Weighted clusters for the spin-1/2 Heisenberg model on the columnar dimer square lattice, J = (1, 0.6, 0.8)

Spins 1/2 sit on the infinite columnar dimer square lattice. Its 2D cell has two sites (A1, A2), and A2(−1,0) is A2 shifted by (−1,0) cells. Each cell's four bonds form three symmetry classes:
class 1, J₁ = 1: A1–A2 (making dimers)
class 2, J₂ = 0.6: A1–A2(−1,0) (making dimers)
class 3, J₃ = 0.8: A1–A1(0,1), A2–A2(0,1) (making chains)
H = Σ J Sᵢ·Sⱼ counts each bond once, with ħ = 1. Bound the ground-state energy per site, e.

Bounds are rounded outwards (lower ones down, upper ones up). Unless stated otherwise, gaps and percentages come from the printed numbers.

Let c₁, c₂, c₃ be the means of ⟨S·S⟩ over each class. Then e = 0.5 c₁ + 0.3 c₂ + 0.8 c₃. Adding angular momenta shows c₁ + 2c₃ ≥ −5/4 on a three-arm star (A1, A2, A1(0,1), A1(0,−1)), c₁ + c₂ + c₃ ≥ −5/4 on a three-arm star (A1, A2, A1(0,1), A2(−1,0)) and c₁ + c₂ + 2c₃ ≥ −3/2 on a four-arm star (A1, A2, A1(0,1), A1(0,−1), A2(−1,0)). Multiplying by 0.2, 0.2 and 0.1 and summing gives e ≥ −0.6500.

Any state bounds e from above. These repeat a unit along the given cell vectors, perhaps with commuting or disjoint gates on top, so that interval arithmetic can evaluate them on the infinite lattice.
optimized unit | repeated by | e ≤
four unentangled spins | (1,0) (0,2) | −0.4 + 10⁻⁶
four spins with 8 commuting gates exp(−iθSᶻSᶻ), one a bond, in local axes | (1,0) (0,2) | −0.5171
one 16-site cluster | (2,0) (0,4) | −0.5166
one 16-site cluster joined by three 4-site gates | (2,0) (0,4) | −0.5381

For Anderson's cluster bound, spread one cell's total couplings, 1 for c₁, 0.6 for c₂ and 1.6 for c₃, over the matching terms in a cluster, to make an operator W. Averaged over its symmetry copies, ⟨W⟩ = 2e in the ground state, so e ≥ λ/2 for its lowest eigenvalue λ. The weights can be tuned, and other terms added with weights that cancel over equivalent places, since neither changes that average. These are six of 50 clusters tried with tuned weights, each the best trade-off of bound and simplicity in its size range, except IV, picked as a weaker contrast:
I, A1 with its four neighbours and two further sites: A1, A2(−1,0), A2, A1(0,1), A1(0,−1), A2(0,1), A2(0,−1)
II, A1 with its four neighbours and four further sites: A1, A2(−1,0), A2, A1(−1,0), A1(1,0), A1(0,1), A1(0,−1), A2(0,1), A2(0,−1)
III, A1 with its four neighbours and six further sites: A1, A2(−1,0), A2, A1(0,1), A1(0,−1), A2(−1,1), A2(−1,−1), A2(0,1), A2(0,−1), A1(0,2), A1(0,−2)
IV, a class-1 bond with its six neighbours and four further sites: A1, A2, A1(1,0), A2(−1,0), A1(0,1), A1(0,−1), A2(0,1), A2(0,−1), A1(1,1), A1(1,−1), A2(−1,1), A2(−1,−1)
V, A1 with its four neighbours and eight further sites: A1, A2(−1,0), A2, A1(−1,0), A1(1,0), A1(0,1), A1(0,−1), A2(−1,1), A2(−1,−1), A2(0,1), A2(0,−1), A1(0,2), A1(0,−2)
VI, a class-2 bond with its six neighbours and eight further sites: A1, A2(−1,0), A2, A1(−1,0), A1(0,1), A1(0,−1), A2(−1,1), A2(−1,−1), A2(0,1), A2(0,−1), A1(−1,1), A1(−1,−1), A1(0,2), A1(0,−2), A2(−1,2), A2(−1,−2)

The table has certified lower bounds on e, with the number of free weights in brackets. The gap is from a row's best bound to the best trial state's energy, relative to that energy's magnitude, 0.5381.
cluster | sites | bonds by class | equal weights | tuned weights | added pair terms | added four-site terms | gap | seconds
I | 7 | 3+1+4 | −0.6621 | −0.6054 (2) | −0.6054 (4) | −0.6054 (12) | 13% | <0.1
II | 9 | 4+2+4 | −0.6533 | −0.5998 (4) | −0.5943 (11) | −0.5942 (59) | 10% | 0.3
III | 11 | 3+3+8 | −0.6103 | −0.5854 (5) | −0.5746 (16) | −0.5732 (140) | 6.5% | 8
IV | 12 | 3+6+8 | −0.6595 | −0.5948 (3) | −0.5847 (8) | −0.5842 (64) | 8.6% | 1
V | 13 | 4+4+8 | −0.5857 | −0.5742 (7) | −0.5647 (26) | not run | 4.9% | 1
VI | 16 | 6+5+12 | −0.6170 | −0.5732 (5) | −0.5679 (17) | not run | 5.5% | 15
On V, tuned weights close 24% of the gap from −0.5857 and added pair terms 20%. The 11 sites of III beat the 12 of IV by 0.011.

Number the sites of V from 1 to 13. Each row's terms share its weight evenly.
for | terms | equal weight | mean in a ground state of that W | tuned weight
c₁ | 1–3 | 0.25 | −0.398 | 0.52
c₁ | 2–4 | 0.25 | −0.480 | 0.13
c₁ | 6–10, 7–11 | 0.5 | −0.435 | 0.35
c₂ | 1–2 | 0.15 | −0.226 | 0.3
c₂ | 3–5 | 0.15 | −0.329 | 0.12
c₂ | 6–8, 7–9 | 0.3 | −0.288 | 0.18
c₃ | 1–6, 1–7 | 0.4 | −0.303 | 0.81
c₃ | 2–8, 2–9 | 0.4 | −0.355 | 0.19
c₃ | 3–10, 3–11 | 0.4 | −0.352 | 0.32
c₃ | 6–12, 7–13 | 0.4 | −0.401 | 0.28
Equal weights let c₃ be −0.401 on 6–12 but −0.303 on the equivalent 1–6. Tuning gives these two terms the weights 0.14 and 0.41, and both means become −0.344 in a mixture of the tuned W's lowest states. For total Sᶻ = 1/2, 3/2, 5/2, 7/2, 9/2, W's lowest levels are −1.1484, −1.1484, −1.1484, −0.9226, −0.6403, and no other sector goes below the least of them. With these rounded weights, interval Cholesky factorization proves W ≥ −1.1484, so e ≥ −0.5742.

That optimum still tells apart operators that the lattice makes equivalent. Added terms equalize the sets (a), (b) and (c) in turn, each the best of up to four tried, using nine of the 19 further free weights.
set | added terms | mean just before its turn | weight
(a) | S·S on 1–8, 1–9 | 0.184 | −0.172
(a) | S·S on 2–6, 2–7 | 0.188 | −0.108
(a) | S·S on 5–10, 5–11 | 0.216 | 0.146
(a) | S·S on 8–12, 9–13 | 0.238 | 0.134
(b) | S·S on 1–12, 1–13 | 0.175 | −0.189
(b) | S·S on 6–7 | 0.190 | 0.028
(b) | S·S on 8–9 | 0.238 | 0.036
(b) | S·S on 10–11 | 0.215 | 0.125
(c) | S·S on 1–10, 1–11 | 0.223 | 0.156
(c) | S·S on 3–6, 3–7 | 0.220 | −0.282
(c) | S·S on 4–8, 4–9 | 0.230 | 0.101
(c) | S·S on 10–12, 11–13 | 0.231 | 0.025
The ten earlier weights are now 0.597, 0.147, 0.256, 0.253, 0.211, 0.136, 0.667, 0.215, 0.489, 0.229. With this rounding, W ≥ −1.1317, so e ≥ −0.5659, a gain of 0.0083. With unrounded weights, the three steps bring 52%, 40% and 8% of the gain. The table's −0.5647 comes from a separate certificate, with all 26 free weights tuned to seven decimals.

The best lower bound is the table's entry for V with added pair terms, whose certificate isn't printed. So −0.5647 ≤ e ≤ −0.5381, which is 0.1381 to 0.1647 below the unentangled state's −0.4. Quantum Monte Carlo on 960 sites at temperature 1/40 gives an uncertified −0.5450 ± 0.0001, 74% of the way from the lower bound to the upper.
uncertified mean | optimum of cluster V | best trial state | difference × coefficient in e
c₁ | −0.4300 | −0.4165 | 0.0068
c₂ | −0.2655 | −0.2455 | 0.0060
c₃ | −0.3375 | −0.3203 | 0.0138
The last column adds up to 0.0266, which is cluster V's gap.

Retuning cluster V, without added terms, at other values of J₂ gives these bounds, beside its uncertified means:
J₂ | e ≥ | c₁ | c₂ | c₃
0 | −0.5204 | −0.49 | −0.02 | −0.34
0.2 | −0.5320 | −0.48 | −0.15 | −0.35
0.4 | −0.5500 | −0.46 | −0.21 | −0.35
0.8 | −0.6043 | −0.41 | −0.33 | −0.34
1 | −0.6399 | −0.38 | −0.38 | −0.32
1.4 | −0.7259 | −0.32 | −0.48 | −0.29
Used as a trial state at another J₂, the original ground state has energy e + (0.5 c₂)(J₂ − 0.6), which can't be below that row's bound. Since e ≤ −0.5381, J₂ = 1.4 gives c₂ ≥ (−0.7259 + 0.5381)/0.4 ≥ −0.470 and J₂ = 0 gives c₂ ≤ (−0.5204 + 0.5381)/(−0.3) ≤ −0.059.